The lowest energy per electron in the attractive Hubbard model on the diamond lattice

Spin-½ electrons move on an infinite three-dimensional lattice with sites A and B in each cell. Each cell's bonds, with the far end's cell offset in brackets, are A–B, B–A(1,0,0), B–A(0,1,0), B–A(0,0,1). Each site has four bonds.

  H = −Σ_bonds t T_ij + Σ_sites U d_i,

with T_ij = Σ_σ (c†_iσ c_jσ + h.c.), n_i = n_i↑ + n_i↓ and d_i = n_i↑ n_i↓. Here t = 1 and U = −3. What is the least x = x_c for which H + xN ≥ 0 at every electron number N? Then −x_c is the infimum of the energy per electron.

Bounds are rounded outwards (lower ones down, upper ones up), and Lanczos's values of Δ up; a tiny safety margin can shift even round values. Percentages come from the printed bounds.

A lower bound on x_c. A pair of energy Δ shows that x_c ≥ −Δ/2. At wave vector k the one-electron levels solve ε² − 4 − 2 cos k₁ − 2 cos k₂ − 2 cos k₃ − 2 cos(k₁ − k₃) − 2 cos(k₁ − k₂) − 2 cos(k₂ − k₃) = 0. Apply c†_A↑ c†_A↓ + c†_B↑ c†_B↓, summed over the cells R with phase exp(ik·R) at k = (0, 0, 0), to the empty lattice. Lanczos's recursion from this state has the diagonal elements −3, 0, 0, 0, 0 and squared couplings 16, 12, 20, 13.6. Two vectors give Δ = −1.5 − √(2.25 + 16) ≤ −5.7720, and further ones −6.4683, −6.9655 and −7.2273.
A larger basis has every configuration, up to translation, that H reaches in a few steps from a pair within one site. With 82 of them, the lowest Δ is about −6.966 at k = (0, 0, 0), −6.647 at (0, 0, π/2), −6.118 at (0, 0, π), −6.526 at (0, π/2, π/2), −5.351 at (0, π, π), −6.432 at (2π/3, 2π/3, 2π/3) and −5.337 at (π, π/2, −π/2). At k = (0, 0, 0) the proved bounds are:
steps | configurations | x_c is at least
1 | 10 | 2.8860
2 | 34 | 3.2341
3 | 82 | 3.4827
4 | 166 | 3.6166
6 | 478 | 3.7762
7 | 726 | 3.8237
One electron at k = (0, 0, 0) has energy at most −4.0000, so x_c ≥ 4, which is better.

An upper bound. Spread the terms of one cell of H + xN over equivalent places in a cluster operator h. The whole is then a positive sum of symmetric copies of h, so if the empty state is lowest in each, it is an exact ground state. The table has the least x for which this was proved, with each type of term's total shared equally and with the shares optimized. All sites are equivalent. Sites are named by position, so B100 is site B of cell (1,0,0).
row | sites | bonds | equal weights | optimized | excess over 4 | seconds
(a) | A000 B000 | 1 | 4.820 | 4.820 | 21% | <0.1
(b) | A000 B000 A001 | 2 | 4.896 | 4.590 | 15% | <0.1
(c) | A000 B000 A001 A010 | 3 | 5.205 | 4.466 | 12% | <0.1
(d) | A000 B000 A001 A010 A100 | 4 | 5.549 | 4.387 | 9.7% | 0.1
(e) | B000 A001 B001 A010 B010 A011 | 6 | 4.368 | 4.368 | 9.2% | 0.2
(f) | A000 B000 A001 B001 A010 A100 | 5 | 5.482 | 4.337 | 8.4% | 0.4
(g) | A001 B001 B010 A011 B100 A101 A110 | 7 | 4.563 | 4.318 | 8.0% | 1
(h) | A001 B001 A002 B010 A011 B011 A101 | 6 | 5.531 | 4.301 | 7.5% | 1
(i) | B000 A001 B001 A010 B010 B100 A101 A110 | 8 | 4.320 | 4.320 | 8.0% | 3
(j) | A011 B011 A012 A021 B101 B110 A111 B111 | 7 | 5.687 | 4.270 | 6.8% | 3

Row (a), with sites numbered from 1 as listed, has bonds 12. At x = 4.82, take
  h = −4 T_12 − 6(d_1 + d_2)/2 + 9.64(n_1 + n_2)/2.
With 1, 2, … electrons the lowest levels are all positive: about 0.82, 0.0006, 7.46, 13.28. So x_c ≤ 4.82.

Row (b) has bonds 12 23. At x = 4.59, take
  h = −4(T_12 + T_23)/2 − 1.821(d_1 + d_3)/2 − 4.179 d_2 + 4.001(n_1 + n_3)/2 + 5.179 n_2.
The levels are all positive: about 0.35, 0.0007, 1.72, 2.95, 8.49, 12.36. So x_c ≤ 4.59.

Row (d) has bonds 12 23 24 25. At x = 4.39, take
  h = −4(T_12 + T_23 + T_24 + T_25)/4 − 2.228(d_1 + d_3 + d_4 + d_5)/4 − 3.772 d_2 + 4.006(n_1 + n_3 + n_4 + n_5)/4 + 4.774 n_2.
The levels are all positive: about 0.14, 0.003, 0.87, 1.36, 2.24, 2.73, 3.63, 4.10, 8.82, 11.56. So x_c ≤ 4.39. The table's 4.387 has a separate certificate, not shown, with less rounded coefficients.

Row (f) has bonds 12 23 25 26 34. At x = 4.34, take
  h = −2.731(T_12 + T_25 + T_26)/3 − 1.11 T_23 − 0.159 T_34 − 1.725(d_1 + d_5 + d_6)/3 − 3.524 d_2 − 0.906 d_3 + 0.155 d_4 + 2.797(n_1 + n_5 + n_6)/3 + 4.485 n_2 + 1.36 n_3 + 0.038 n_4.
The levels are all positive: about 0.0008, 0.002, 0.06, 0.24, 1.03, 1.46, 2.26, 2.69, 3.74, 4.27, 8.73, 11.36. So x_c ≤ 4.34. The table's 4.337 has a separate certificate.

Row (j) is best, and equal weights reach only 4.32. Result: 4 ≤ x_c ≤ 4.27. So no larger complex can lie more than 0.27 per electron below the best of the trial states. The upper bound comes from row (j), by a separate certificate that is not shown.